A strict-correlation bound on the ground state of three electrons hopping on 7 sites in a row

A finite lattice model has three spin-polarized electrons, at most one per site. The sites are at A 0, B 1, C 2, D 3, E 4, F 5, G 6. The gate-screened pair energy 100(1/r − 1/√(r² + 4)) is rounded to w = 55, 15, 6, 3, 1, 1 at distances r = 1, 2, 3, 4, 5, 6. An attraction −w to C (−80 on the site itself) gives the rounded site energies v = A −15, B −55, C −80, D −55, E −15, F −6, G −3. With n_i counting the particles on site i, the Hamiltonian is Ĥ = T + Σ v_i n_i + W, where W is the total repulsion and T hops with amplitude −t = −3 along the bonds AB, BC, CD, DE, EF, FG. E₀ is its lowest eigenvalue.

Bounds are rounded outwards (lower ones down, upper ones up). Gaps come from the printed numbers.

The pair energies are
   B  C  D  E  F  G
A 55 15  6  3  1  1
B    55 15  6  3  1
C       55 15  6  3
D          55 15  6
E             55 15
F                55

Upper bounds. Without hopping, the best configuration (list of occupied sites) is BDG, with repulsion 15 + 1 + 6 = 22 and site energy −113, so E₀ ≤ −91. A trial vector from diagonalizing 35 states gives E₀ ≤ −93.78, with ⟨n⟩ = A 0.02, B 0.96, C 0.09, D 0.93, E 0.01, F 0.11, G 0.88. Gaps are relative to the 2.78 that hopping gains.

Lower bounds. For any potential u, Ĥ = (T + Σ (v_i + u_i) n_i) + (W − Σ u_i n_i). The first part describes free fermions, and is at least the sum of its lowest filled levels, which are rounded down here. The second is classical, and is at least its minimum over the 35 configurations.
1. Take u = 0. The filled levels sum to −80.71 − 55.23 − 54.53 = −190.47. The classical minimum is 13, at ADG. So E₀ ≥ −177.47 (gap 3010%).
2. Take u = −v, which leaves bare hopping. The filled levels sum to −5.55 − 4.25 − 2.30 = −12.10. The classical minimum is 22 − 113 = −91, at BDG. So E₀ ≥ −103.10 (gap 335%).
3. Take the mean field of the trial occupations, Σ_{j≠i} w_ij ⟨n_j⟩, rounded and shifted: u = (48, 8, 95, 14, 65, 53, 0). The filled levels sum to −47.27 − 41.26 − 3.18 = −91.71. The classical minimum is 33 − 208 = −175, at ACE. So E₀ ≥ −266.71 (gap 6221%).
4. Maximize over u, which is Kohn–Sham theory with the strictly correlated functional, and round: u = (10, 46, 77, 49, 19, 8, 0). The filled levels sum to −11.66 − 8.05 − 4.60 = −24.31. The classical minimum is 33 − 106 = −73, at ACE (tied with ACF and BDG). So E₀ ≥ −97.31 (gap 127%).

Before u is rounded, mixtures of the free ground states and of the classical minima share one density, A 0.26, B 0.74, C 0.26, D 0.74, E 0.07, F 0.19, G 0.74 (uncertified). The determinant of the filled levels is itself a trial state, with energy at most −86.6, which is worse than not hopping at all. The gap of 3.53 has two sources: the trial vector lies 2.03 above step 4's sum of levels and 1.50 above its classical minimum. Eight of the vector's likeliest configurations are
configuration | repulsion W | Σu | W − Σu above its minimum | probability
BDG | 15 + 1 + 6 = 22 | 95 | 0 | 0.798
BDF | 15 + 3 + 15 = 33 | 103 | 3 | 0.097
BCG | 55 + 1 + 3 = 59 | 123 | 9 | 0.047
CDG | 55 + 3 + 6 = 64 | 126 | 11 | 0.021
BCF | 55 + 3 + 6 = 64 | 131 | 6 | 0.011
ADG | 6 + 1 + 6 = 13 | 59 | 27 | 0.0080
ACG | 15 + 1 + 3 = 19 | 87 | 5 | 0.0052
BEG | 6 + 1 + 15 = 22 | 65 | 30 | 0.0043

Changing the hopping, with u optimized anew and each gap relative to that hopping's gain:
t | E₀ ≥, with u = 0 | E₀ ≥, best u | E₀ ≤ | gap
1 | −177.1 | −91.961 | −91.322 | 198%
3 | −177.5 | −97.31 | −93.78 | 127%
10 | −182.1 | −122.57 | −113.51 | 40%
30 | −226.2 | −200.66 | −187.26 | 14%
100 | −495.7 | −479.27 | −463.84 | 4.1%